Bounds on the charge gap of a C₁₁H₇ radical with two pentagons and one hexagon in the Hubbard model

The molecule is C₁₁H₇, with the SMILES [CH]1C=C2C=Cc3cccc1c32. Its 11 carbons, numbered in that order, have one π orbital each, and the 13 bonds are 1–2–…–11, 1–10, 3–11 and 6–11. The Hamiltonian is H = −t Σ hᵢⱼ + U Σ nᵢ↑nᵢ↓, where hᵢⱼ = Σσ (c†ᵢσ cⱼσ + h.c.) hops along a bond. Here t = 1 and U = 4, so energies are in units of t.

E(N) is the lowest energy of this finite lattice model with N π electrons and any spin. We bound Δ = E(12) + E(10) − 2E(11), the model's ionization energy less its electron affinity.

Bounds are rounded outwards (lower ones down, upper ones up). Differences and percentages come from the printed numbers.

The Hückel levels are −2.4924, −1.6272, −1.6180, −0.8115, −0.6180, −0.4619, 0.6180, 1.2134, 1.6180, 1.9149 and 2.2648, so 11 free electrons leave an open shell, with one in the orbital at −0.4619. Atom by atom, the frontier orbital is (0.51, 0.10, −0.47, 0.10, 0.51, 0.14, −0.04, −0.15, −0.04, 0.14, −0.41) at −0.4619.

energy | N = 10 | N = 11 | N = 12 | second difference
free electrons | −14.3342 | −14.7961 | −15.2580 | 0.0000
least interaction energy | 0 | 0 | 4 | 4
best determinant found (upper bounds) | −6.665 | −5.662 | −3.025 | 1.634
Lanczos vector (upper bounds) | −8.018 | −6.928 | −4.726 | 1.112

The Lanczos vectors have spins 0, 1/2 and 0. To prove Δ > 0, lower bounds on E(10) and E(12) must add up to more than 2×(−6.928) = −13.856. For each N we minimize ⟨H⟩ over moments for which ⟨A†B⟩ is a positive semidefinite matrix and ⟨A†(Σnᵢ − N)⟩ = 0, averaging over the symmetry (1↔5, 2↔4, 6↔10, 7↔9), and verify the dual solution in interval arithmetic. For N = 11 every multiplet has a member with total Sᶻ = ½, so that is fixed too. Rung 0 draws A and B from 1, cᵢσ, nᵢ, nᵢ↑nᵢ↓, cᵢ↑cᵢ↓ and the spins Sᵢ, and each later rung adds a family, all together with adjoints, spin-rotated images and i ↔ j.

rung | added | most moments | seconds | E(10) ≥ | E(11) ≥ | E(12) ≥ | Δ ≥ | Δ ≤
0 | – | 412 | 0.6 | −14.329 | −14.760 | −11.259 | −11.732 | 16.776
1 | nᵢ↓cᵢ↑ on the 11 atoms | 590 | 0.7 | −9.677 | −8.183 | −5.818 | −1.639 | 3.622
2 | Sᶻᵢcⱼ↑ + S⁻ᵢcⱼ↓ on the 13 bonds | 1397 | 5.1 | −8.918 | −7.545 | −5.276 | −0.338 | 2.346
3 | Sᶻᵢcₖ↑ + S⁻ᵢcₖ↓ on the 19 pairs i, k two bonds apart | 3635 | 44 | −8.750 | −7.320 | −5.064 | 0.042 | 1.896

Rung 3 is the first to prove Δ > 0. By the last, 11 electrons are favoured over both 10 and 12 for every chemical potential between −6.928 + 8.750 = 1.822 and −5.064 + 6.928 = 1.864. The last brackets on the three energies are 0.732, 0.392 and 0.338 wide, which makes that on Δ 1.854 wide, or 167% of the trial states' |Δ|.

Rung 2 gives these bounds when it is told less about the sector.

rung 2 with | E(10) ≥ | E(11) ≥ | E(12) ≥ | Δ ≥ | Δ ≤
no condition on Sᶻ | −8.918 | −7.614 | −5.276 | −0.338 | 2.484
only ⟨Σnᵢ⟩ = N | −8.918 | −7.614 | −5.276 | −0.338 | 2.484

These are some of the last rung's uncertified moments, with the symmetry-averaged trial states' in brackets.

moment | N = 10 | N = 11 | N = 12
⟨n₁⟩ | 0.913 (0.914) | 0.992 (0.989) | 1.097 (1.107)
⟨n₂⟩ | 0.912 (0.954) | 1.004 (1.008) | 1.085 (1.084)
⟨n₃⟩ | 0.904 (0.943) | 0.994 (0.981) | 1.152 (1.173)
⟨n₆⟩ | 0.903 (0.879) | 1.005 (1.008) | 1.088 (1.084)
⟨n₇⟩ | 0.910 (0.855) | 0.999 (1.002) | 1.052 (1.036)
⟨n₈⟩ | 0.922 (0.934) | 1.000 (1.003) | 1.054 (1.047)
⟨n₁₁⟩ | 0.896 (0.920) | 1.007 (1.002) | 1.152 (1.157)
Σ⟨nᵢ↑nᵢ↓⟩ | 0.799 (0.928) | 1.166 (1.225) | 1.921 (2.032)

For other values of U rung 2 gives:

U | E(10) | E(11) | E(12) | Δ ≥ | trial Δ | Δ ≤
1 | [−12.400, −12.187] | [−12.376, −12.270] | [−12.203, −12.140] | −0.063 | 0.213 | 0.425
2 | [−10.935, −10.462] | [−10.402, −10.109] | [−9.559, −9.355] | −0.276 | 0.401 | 0.987
8 | [−6.837, −5.650] | [−4.553, −3.913] | [1.025, 1.921] | 2.014 | 4.097 | 5.377
16 | [−5.255, −4.095] | [−2.408, −2.030] | [10.710, 11.669] | 9.515 | 11.634 | 12.390